A ladder of bounds on the lowest ¹A₁′, ³A₂″ and ³E′ levels of two electrons on six charges 2/3 (centred trigonal bipyramid, R = 2.5 bohr)

Two electrons move in the continuum around fixed point charges: X(2) and X(3) are the poles of a trigonal bipyramid and X(4), X(5) and X(6) its equator, all at a distance R from X(1) at its centre, where R = 2.5. In atomic units Ĥ = h₁ + h₂ + 1/r₁₂, with h = −∇²/2 − (2/3)/r_X(1) − (2/3)/r_X(2) − (2/3)/r_X(3) − (2/3)/r_X(4) − (2/3)/r_X(5) − (2/3)/r_X(6). Energies omit the Coulomb energy among the centres, 5·(4/9)/2.5 + 6·(4/9)/3.536 + 3·(4/9)/4.33 + (4/9)/5 ≈ 2.040. The point group is D3h, with X(1) at (0, 0, 0), X(2) at (0, 0, 2.50) and X(4) at (2.50, 0, 0) and the others placed by symmetry. In each of the sectors ¹A₁′ (totally symmetric), ³A₂″ (transforming like z) and ³E′ (transforming like x), the levels are E₀ ≤ E₁ ≤ …, with each multiplet counted once. Enclose E₀.

Bounds are rounded outwards (lower ones and ρ down, upper ones up). Percentage gaps come from the printed numbers.

The simplest bound unites the centres. With the hydrogen-like g_A = −∇²/2 − 4/r_A, h = (1/6)g_X(1) + (1/6)g_X(2) + (1/6)g_X(3) + (1/6)g_X(4) + (1/6)g_X(5) + (1/6)g_X(6), so dropping the repulsion and filling each g's shells gives at least −16 for singlets (1s²) and −10 for triplets (1s 2s). The states of h below −0.4 are counted by the eigenvalues above 1 of its Birman–Schwinger kernel. Expanding that in 1224 Sturmians, with a bound on the rest, shows that eigenvalue number 27 is at most 0.957, so there are only 26: 6×a₁′ + 3×a₂″ + 5×e′ + 3×e″ + a₂′. Gaussian orbitals |i⟩ approximate those, and a₂″ + a₁′ + e′ + e″ more allow for correlation. Bounds on their residuals prove h ≥ Σ eᵢ|i⟩⟨i| − 0.4(1 − P), where P projects on all 32. These are the main ones used below, with their radius about the centre of charge, their mean inverse distance from each kind of centre (which shows where they sit) and their e:

orbital | √⟨r²⟩ | ⟨1/r_X(1)⟩ | ⟨1/r_X(2)⟩ | ⟨1/r_X(4)⟩ | e
1a₁′ | 1.88 | 0.81 | 0.40 | 0.40 | −1.5150
1a₂″ | 2.73 | 0.44 | 0.54 | 0.30 | −1.1378
1e′ | 2.77 | 0.43 | 0.30 | 0.45 | −1.1034
2a₁′ | 3.22 | 0.40 | 0.52 | 0.30 | −0.9017
3a₁′ | 3.4 | 0.53 | 0.28 | 0.37 | −0.8701
2e′ | 3.6 | 0.33 | 0.26 | 0.33 | −0.7381
2a₂″ | 5.1 | 0.27 | 0.27 | 0.21 | −0.5950
3e′ | 5.2 | 0.27 | 0.21 | 0.24 | −0.5817
3a₂″ | 4.4 | 0.27 | 0.32 | 0.25 | −0.5316
4e′ | 4.9 | 0.24 | 0.25 | 0.23 | −0.4968

¹A₁′ has 7·8/2 (a₁′⊗a₁′) + 4·5/2 (a₂″⊗a₂″) + 6·7/2 (e′⊗e′) + 4·5/2 (e″⊗e″) + 1·2/2 (a₂′⊗a₂′) = 70 configurations. ³A₂″ has 7·4 (a₁′⊗a₂″) + 6·4 (e′⊗e″) = 52 configurations. ³E′ has 7·6 (a₁′⊗e′) + 4·4 (a₂″⊗e″) + 6·5/2 (e′⊗e′) + 6·1 (e′⊗a₂′) + 4·3/2 (e″⊗e″) = 85 configurations. Without repulsion a configuration has its bare energy, the sum of its e. A state with an electron outside P is only known to lie above −1.5150 − 0.4 = −1.9150, a ceiling on every bound from these orbitals. Bazley's projection restores part of the repulsion: by Cauchy–Schwarz, 1/r₁₂ is at least the operator that is (Q r₁₂ Q)⁻¹ on a set Q of configurations and 0 elsewhere, so that replacement lowers every level.

Alone in Q, a configuration is lifted by 1/⟨r₁₂⟩, which is less than its true ⟨1/r₁₂⟩, while the others stay at their bare energies. The lowest few are:

sector | configuration | bare | ⟨r₁₂⟩ | bare + 1/⟨r₁₂⟩ | ⟨1/r₁₂⟩
¹A₁′ | (1a₁′)² | −1.5150 − 1.5150 = −3.0300 | 2.430 | −2.62 | 0.537
¹A₁′ | 1a₁′ 2a₁′ | −1.5150 − 0.9017 = −2.4167 | 3.412 | −2.12 | 0.390
¹A₁′ | 1a₁′ 3a₁′ | −1.5150 − 0.8701 = −2.3851 | 3.466 | −2.10 | 0.431
¹A₁′ | (1a₂″)² | −1.1378 − 1.1378 = −2.2756 | 3.475 | −1.99 | 0.411
³A₂″ | 1a₁′ 1a₂″ | −1.5150 − 1.1378 = −2.6528 | 3.485 | −2.37 | 0.328
³A₂″ | 1a₁′ 2a₂″ | −1.5150 − 0.5950 = −2.1100 | 5.120 | −1.91 | 0.234
³A₂″ | 1a₁′ 3a₂″ | −1.5150 − 0.5316 = −2.0466 | 4.538 | −1.83 | 0.257
³A₂″ | 1a₂″ 2a₁′ | −1.1378 − 0.9017 = −2.0395 | 4.762 | −1.83 | 0.250
³E′ | 1a₁′ 1e′ | −1.5150 − 1.1034 = −2.6184 | 3.458 | −2.33 | 0.330
³E′ | 1a₁′ 2e′ | −1.5150 − 0.7381 = −2.2531 | 3.834 | −1.99 | 0.300
³E′ | 1a₁′ 3e′ | −1.5150 − 0.5817 = −2.0967 | 5.185 | −1.90 | 0.231
³E′ | 1a₁′ 4e′ | −1.5150 − 0.4968 = −2.0118 | 4.965 | −1.81 | 0.233

With Q made of all configurations of the lowest orbitals (19 s in all), each sector's first two levels are bounded as follows:

orbitals | size of Q in ¹A₁′ | E₀ ≥ | E₁ ≥ | size of Q in ³A₂″ | E₀ ≥ | E₁ ≥ | size of Q in ³E′ | E₀ ≥ | E₁ ≥
1 | 1 | −2.6185 | −2.4167 | 0 | −2.6528 | −2.1100 | 0 | −2.6184 | −2.2531
2 | 2 | −2.6141 | −2.4167 | 1 | −2.3659 | −2.1100 | 0 | −2.6184 | −2.2531
4 | 3 | −2.6068 | −2.4167 | 1 | −2.3659 | −2.1100 | 1 | −2.3293 | −2.2531
5 | 5 | −2.6044 | −2.3851 | 2 | −2.3603 | −2.1100 | 2 | −2.3292 | −2.2531
8 | 10 | −2.5936 | −2.1334 | 3 | −2.3575 | −2.1100 | 7 | −2.3206 | −2.0967
13 | 16 | −2.5912 | −2.1330 | 9 | −2.3522 | −2.0466 | 14 | −2.3159 | −2.0118
18 | 32 | −2.5898 | −2.1297 | 19 | −2.3513 | ceiling | 29 | −2.3153 | −1.9888
26 | 49 | −2.5892 | −2.1283 | 33 | −2.3509 | ceiling | 57 | −2.3147 | −1.9850
28 | 60 | −2.5870 | −2.1272 | 43 | −2.3495 | ceiling | 65 | −2.3144 | −1.9850
32 | 70 | −2.5853 | −2.1271 | 52 | −2.3489 | ceiling | 85 | −2.3133 | −1.9833

For a normalized ψ of K symmetrized correlated Gaussians, λ = ⟨Ĥ⟩ is an upper bound and r = (Ĥ − λ)ψ is the residual. If λ < ρ ≤ E₁, then (Ĥ − E₀)(Ĥ − ρ) ≥ 0, which gives Temple's E₀ ≥ λ − ‖r‖²/(ρ − λ). Even with half its kinetic energy, h is certified to stay above −1.83. So with T the electrons' kinetic energy and any s > 0, Ĥ + c ≥ (T + s)/2 for c = 3.66 + s/2. Dividing the product by Ĥ + c discounts the residual's short wavelengths, and gives the weighted bound E₀ ≥ λ − μ(ρ + c)/(ρ − λ) for a certified μ ≥ 2⟨r|(T + s)⁻¹|r⟩. Both norms are rounded up far enough to cover the rounding of λ.

¹A₁′ has ρ = −2.128, s = 0.5 and c = 3.91:

K | λ | ‖r‖² | μ | Temple's bound | weighted bound | seconds
2 | −2.526 | 0.258 | 0.0971 | −3.175 | −2.961 | 0.1
4 | −2.557 | 0.213 | 0.0378 | −3.054 | −2.715 | 0.3
8 | −2.5694 | 0.125 | 0.00896 | −2.853 | −2.6056 | 0.8
16 | −2.5720 | 0.0743 | 0.00264 | −2.740 | −2.5826 | 2.4
32 | −2.57292 | 0.0350 | 0.000523 | −2.6516 | −2.57502 | 7.1
64 | −2.573087 | 0.0136 | 6.18×10⁻⁵ | −2.6037 | −2.573335 | 24
128 | −2.5731065 | 0.00619 | 6.66×10⁻⁶ | −2.5871 | −2.5731332 | 94

In the last row ρ − λ = 0.4451065, so the weighted bound subtracts 6.66×10⁻⁶·1.782/0.4451065 ≤ 0.0000267.

³A₂″ has ρ = −1.915, s = 0.5 and c = 3.91:

K | λ | ‖r‖² | μ | Temple's bound | weighted bound | seconds
2 | −2.312 | 0.199 | 0.0591 | −2.814 | −2.609 | 0.2
4 | −2.332 | 0.152 | 0.0253 | −2.697 | −2.454 | 0.3
8 | −2.3409 | 0.0930 | 0.00743 | −2.560 | −2.3758 | 0.7
16 | −2.34345 | 0.0597 | 0.00181 | −2.483 | −2.35188 | 2.3
32 | −2.34405 | 0.0283 | 0.000302 | −2.4101 | −2.34546 | 6.2
64 | −2.344153 | 0.0118 | 4.38×10⁻⁵ | −2.3717 | −2.344357 | 21
128 | −2.3441667 | 0.00479 | 4.91×10⁻⁶ | −2.3554 | −2.3441896 | 90

In the last row ρ − λ = 0.4291667, so the weighted bound subtracts 4.91×10⁻⁶·1.995/0.4291667 ≤ 0.0000229.

³E′ has ρ = −1.984, s = 0.5 and c = 3.91:

K | λ | ‖r‖² | μ | Temple's bound | weighted bound | seconds
2 | −2.276 | 0.195 | 0.0577 | −2.944 | −2.657 | 0.09
4 | −2.294 | 0.142 | 0.0258 | −2.753 | −2.455 | 0.2
8 | −2.3028 | 0.114 | 0.00989 | −2.661 | −2.3626 | 0.5
16 | −2.3063 | 0.0610 | 0.00240 | −2.496 | −2.3207 | 1.8
32 | −2.30717 | 0.0318 | 0.000465 | −2.4056 | −2.30995 | 5.4
64 | −2.307316 | 0.0123 | 7.22×10⁻⁵ | −2.3454 | −2.307747 | 20
128 | −2.3073385 | 0.00647 | 1.38×10⁻⁵ | −2.3274 | −2.3074208 | 95

In the last row ρ − λ = 0.3233385, so the weighted bound subtracts 1.38×10⁻⁵·1.926/0.3233385 ≤ 0.0000823.

Here are the lower bounds together. In brackets is each one's gap to the best upper bound, relative to the ionization energy (the ion's ground energy, from a separate trial function, less this level's upper bound: −1.515 + 2.573 = 1.058 for ¹A₁′, −1.515 + 2.344 = 0.829 for ³A₂″, −1.515 + 2.307 = 0.792 for ³E′).

method | ¹A₁′ | ³A₂″ | ³E′
united centres | −16 (1269%) | −10 (924%) | −10 (971%)
bare | −3.0300 (43%) | −2.6528 (37%) | −2.6184 (39%)
Bazley, one configuration | −2.6185 (4.3%) | −2.3659 (2.6%) | −2.3293 (2.8%)
Bazley, 32 orbitals | −2.5853 (1.2%) | −2.3489 (0.57%) | −2.3133 (0.75%)
Temple | −2.5871 (1.3%) | −2.3554 (1.4%) | −2.3274 (2.5%)
weighted | −2.5731332 (0.0025%) | −2.3441896 (0.0028%) | −2.3074208 (0.010%)
E₀ ∈ | [−2.5731332, −2.5731065] | [−2.3441896, −2.3441667] | [−2.3074208, −2.3073385]

³A₂″ − ¹A₁′ is in [0.2289169, 0.2289665], and the first row whose bound on ³A₂″ proves that order is "Bazley, one configuration". ³E′ − ¹A₁′ is in [0.2656857, 0.2657947], and the first row whose bound on ³E′ proves that order is "Bazley, one configuration". Adding at most 2.040 for the centres puts ¹A₁′ below −0.533, at least 0.088 below separated centres with one 1s electron on a charge 2/3 and one 1s electron on another charge 2/3 (−2/9 − 2/9 = −4/9), which is not the only way to break up. Adding at least 2.039 for the centres puts ³A₂″ above −0.306, at least 0.138 above separated centres with one 1s electron on a charge 2/3 and one 1s electron on another charge 2/3. The lowest triplet is ³A₂″, as the same methods give ³E′ ≥ −2.3074208, ³A₁′ ≥ −2.1221, ³E″ ≥ −1.9643 and at least −1.9411 in every other sector. The last trial functions have these means, which are not bounds (Σ runs over the electrons, and equivalent centres are averaged):

state | kinetic energy | r₁₂ | 1/r₁₂ | Σ1/r_X(1) | Σ1/r_X(2) | Σ1/r_X(4)
¹A₁′ | 0.586 | 3.10 | 0.392 | 1.364 | 0.803 | 0.786
³A₂″ | 0.744 | 3.88 | 0.290 | 1.143 | 0.938 | 0.683
³E′ | 0.744 | 3.85 | 0.293 | 1.143 | 0.689 | 0.831